Weighted clusters for the spin-1/2 ring-exchange model on the bilayer honeycomb lattice, J = (1, 0.4), K = −0.2

Spins 1/2 sit on the infinite bilayer honeycomb lattice. Its 2D cell has four sites (A1 to A4), and A2(−1,0) is A2 shifted by (−1,0) cells. Each cell's eight bonds form two symmetry classes:
class 1, J₁ = 1: A1–A2, A1–A2(−1,0), A1–A2(0,−1), A3–A4, A3–A4(1,0), A3–A4(0,1) (in a layer, making separate nets)
class 2, J₂ = 0.4: A1–A4, A2–A3 (rungs, making dimers)
H = Σ J Sᵢ·Sⱼ + K Σ R counts each bond once, with K = −0.2 and ħ = 1. Each cell has a term R on the rings A1–A2(−1,0)–A3(−1,0)–A4, A1–A2(0,−1)–A3(0,−1)–A4 and A1–A2–A3–A4. It is the cyclic permutation of the four spins plus its inverse. Bound the ground-state energy per site, e.

Bounds are rounded outwards (lower ones down, upper ones up). Unless stated otherwise, gaps and percentages come from the printed numbers.

Let c₁, c₂ be the means of ⟨S·S⟩ over each class and r that of ⟨R⟩ over the rings. Then e = 1.5 c₁ + 0.2 c₂ − 0.15 r. One bond has S·S = −3/4, 1/4 at total spin 0, 1, with levels −0.75, 0.25 in class 1; −0.3, 0.1 in class 2. R lies between −2 and 2. Term by term, e ≥ −(3/2) × 0.75 − (1/2) × 0.3 − (3/4) × 0.4 = −1.5750.

Any state bounds e from above. These repeat a unit along the given cell vectors, perhaps with commuting or disjoint gates on top, so that interval arithmetic can evaluate them on the infinite lattice.
optimized unit | repeated by | e ≤
four unentangled spins | (1,0) (0,1) | −0.425 + 10⁻⁶
one 12-site cluster | (1,1) (1,−2) | −0.5785
one 12-site cluster joined by three 4-site gates | (1,1) (1,−2) | −0.6191

For Anderson's cluster bound, spread one cell's total couplings, 6 for c₁, 0.8 for c₂ and −0.6 for r, over the matching terms in a cluster, to make an operator W. Averaged over its symmetry copies, ⟨W⟩ = 4e in the ground state, so e ≥ λ/4 for its lowest eigenvalue λ. The weights can be tuned, and other terms added with weights that cancel over equivalent places, since neither changes that average. These are six of 34 clusters tried with tuned weights, each the best trade-off of bound and simplicity in its size range, except V, picked as a weaker contrast:
I, A1 with its four neighbours and one further site: A1, A2, A4, A2(−1,0), A2(0,−1), A3
II, a class-2 bond with its six neighbours: A1, A4, A2, A3, A2(−1,0), A2(0,−1), A3(−1,0), A3(0,−1)
III, a square with six of its eight neighbours: A1, A2, A3, A4, A1(1,0), A1(0,1), A4(1,0), A4(0,1), A2(−1,0), A2(0,−1)
IV, A1 with its four neighbours and seven further sites: A1, A2, A4, A2(−1,0), A2(0,−1), A3, A3(−1,0), A3(0,−1), A1(1,−1), A1(−1,1), A1(−1,0), A1(0,−1)
V, a class-1 hexagon with six of its twelve neighbours: A1, A2, A1(1,0), A2(1,−1), A1(1,−1), A2(0,−1), A3, A4, A3(0,−1), A4(1,0), A3(1,−1), A4(1,−1)
VI, a class-2 bond with its six neighbours and eight further sites: A1, A4, A2, A3, A2(−1,0), A2(0,−1), A3(−1,0), A3(0,−1), A1(1,−1), A1(−1,1), A4(1,−1), A4(−1,1), A1(−1,0), A1(0,−1), A4(−1,0), A4(0,−1)

The table has certified lower bounds on e, with the number of free weights in brackets. The gap is from a row's best bound to the best trial state's energy, relative to 0.5816, that state's depth below the infinite-temperature energy −0.0375.
cluster | sites | bonds by class | equal weights | tuned weights | added pair terms | added four-site terms | gap | seconds
I | 6 | 4+2 | −0.9220 | −0.7706 (3) | −0.7427 (6) | −0.7274 (11) | 19% | <0.1
II | 8 | 6+4 | −0.7758 | −0.7182 (1) | none free | none free | 17% | 0.1
III | 10 | 8+4 | −0.7588 | −0.7152 (7) | −0.7059 (19) | −0.7056 (177) | 15% | 0.9
IV | 12 | 10+4 | −0.7378 | −0.7053 (8) | −0.6784 (28) | not run | 10% | 0.7
V | 12 | 12+6 | −0.8100 | none free | none free | none free | 33% | <0.1
VI | 16 | 14+8 | −0.7769 | −0.6866 (10) | −0.6687 (27) | not run | 8.5% | 20
On VI, tuned weights close 57% of the gap from −0.7769 and added pair terms 11%. The 10 sites of III beat the 12 of V by 0.1044.

Number the sites of VI from 1 to 16. Each row's terms share its weight evenly.
for | terms | equal weight | mean in a ground state of that W | tuned weight
c₁ | 1–3, 2–4 | 6/7 | −0.599 | 0.87
c₁ | 1–5, 1–6, 2–7, 2–8 | 12/7 | −0.159 | 3.2
c₁ | 5–10, 6–9, 7–12, 8–11 | 12/7 | −0.422 | 0.97
c₁ | 5–13, 6–14, 7–15, 8–16 | 12/7 | −0.422 | 0.96
c₂ | 1–2 | 0.1 | −0.271 | 0.66
c₂ | 3–4 | 0.1 | −0.322 | −0.08
c₂ | 5–7, 6–8 | 0.2 | −0.290 | 0.56
c₂ | 9–11, 10–12 | 0.2 | −0.518 | −0.17
c₂ | 13–15, 14–16 | 0.2 | −0.518 | −0.17
r | 1–3–4–2 | −3/35 | 1.491 | −0.09
r | 1–5–7–2, 1–6–8–2 | −6/35 | 0.295 | −0.23
r | 9–6–8–11, 10–5–7–12 | −6/35 | 1.086 | −0.14
r | 13–5–7–15, 14–6–8–16 | −6/35 | 1.086 | −0.14
Equal weights let c₁ be −0.599 on 1–3 but −0.159 on the equivalent 1–5. Tuning gives these two terms the weights 0.44 and 0.80, and both means become −0.345 in a mixture of the tuned W's lowest states. For total Sᶻ = 0, 1, 2, 3, 4, W's lowest levels are −2.7463, −2.7390, −2.7197, −2.5960, −2.5092, and no other sector goes below the least of them. With these rounded weights, interval Cholesky factorization proves W ≥ −2.7464, so e ≥ −0.6866.

That optimum still tells apart operators that the lattice makes equivalent. Added terms equalize the sets (a), (b) and (c) in turn, each the best of up to four tried, using seven of the 17 further free weights.
set | added terms | mean just before its turn | weight
(a) | S·S on 1–9, 1–10, 2–11, 2–12 | 0.170 | −0.06
(a) | S·S on 1–13, 1–14, 2–15, 2–16 | 0.170 | −0.13
(a) | S·S on 3–5, 3–6, 4–7, 4–8 | 0.195 | −0.32
(a) | S·S on 5–6, 7–8 | 0.153 | −0.07
(a) | S·S on 9–14, 10–13, 11–16, 12–15 | 0.225 | 0.49
(a) | S·S on 13–14, 15–16 | 0.203 | 0.09
(b) | S·S on 3–13, 3–14, 4–15, 4–16 | −0.255 | −0.28
(b) | S·S on 5–9, 6–10, 7–11, 8–12 | −0.164 | 0.28
(c) | S·S on 3–9, 3–10, 4–11, 4–12 | −0.296 | −0.26
(c) | S·S on 5–14, 6–13, 7–16, 8–15 | −0.164 | 0.26
The 13 earlier weights are now 0.66, 2.59, 1.37, 1.38, 0.37, −0.12, 0.94, −0.2, −0.19, −0.05, −0.3, −0.13, −0.12. With this rounding, W ≥ −2.6799, so e ≥ −0.6700, a gain of 0.0166. With unrounded weights, the three steps bring 62%, 14% and 24% of the gain. The table's −0.6687 comes from a separate certificate, with all 27 free weights tuned to seven decimals.

The best lower bound is the table's entry for VI with added pair terms, whose certificate isn't printed. So −0.6687 ≤ e ≤ −0.6191, which is 0.1941 to 0.2437 below the unentangled state's −0.425. Diagonalizing 20 sites with periods (2,−3) (1,1) gives an uncertified −0.6727, which the lower bound rules out for the infinite lattice.
uncertified mean | optimum of cluster VI | best trial state | difference × coefficient in e
c₁ | −0.3256 | −0.3124 | 0.0198
c₂ | −0.3566 | −0.3526 | 0.0008
r | 0.7261 | 0.5339 | 0.0288
The last column adds up to 0.0494, which differs from cluster VI's gap of 0.0496 owing to rounding.

Retuning cluster IV, without added terms, at other values of K gives these bounds, beside its uncertified means:
K | e ≥ | c₁ | c₂ | r
−0.8 | −1.2059 | −0.20 | −0.53 | 1.33
−0.6 | −1.0119 | −0.24 | −0.50 | 1.24
−0.4 | −0.8414 | −0.30 | −0.43 | 1.03
0 | −0.6292 | −0.39 | −0.21 | 0.19
0.2 | −0.6649 | −0.35 | −0.16 | −0.69
0.6 | −1.0289 | −0.22 | −0.18 | −1.49
Used as a trial state at another K, the original ground state has energy e + (0.75 r)(K + 0.2), which can't be below that row's bound. Since e ≤ −0.6191, K = 0 gives r ≥ (−0.6292 + 0.6191)/0.15 ≥ −0.068 and K = −0.8 gives r ≤ (−1.2059 + 0.6191)/(−0.45) ≤ 1.304.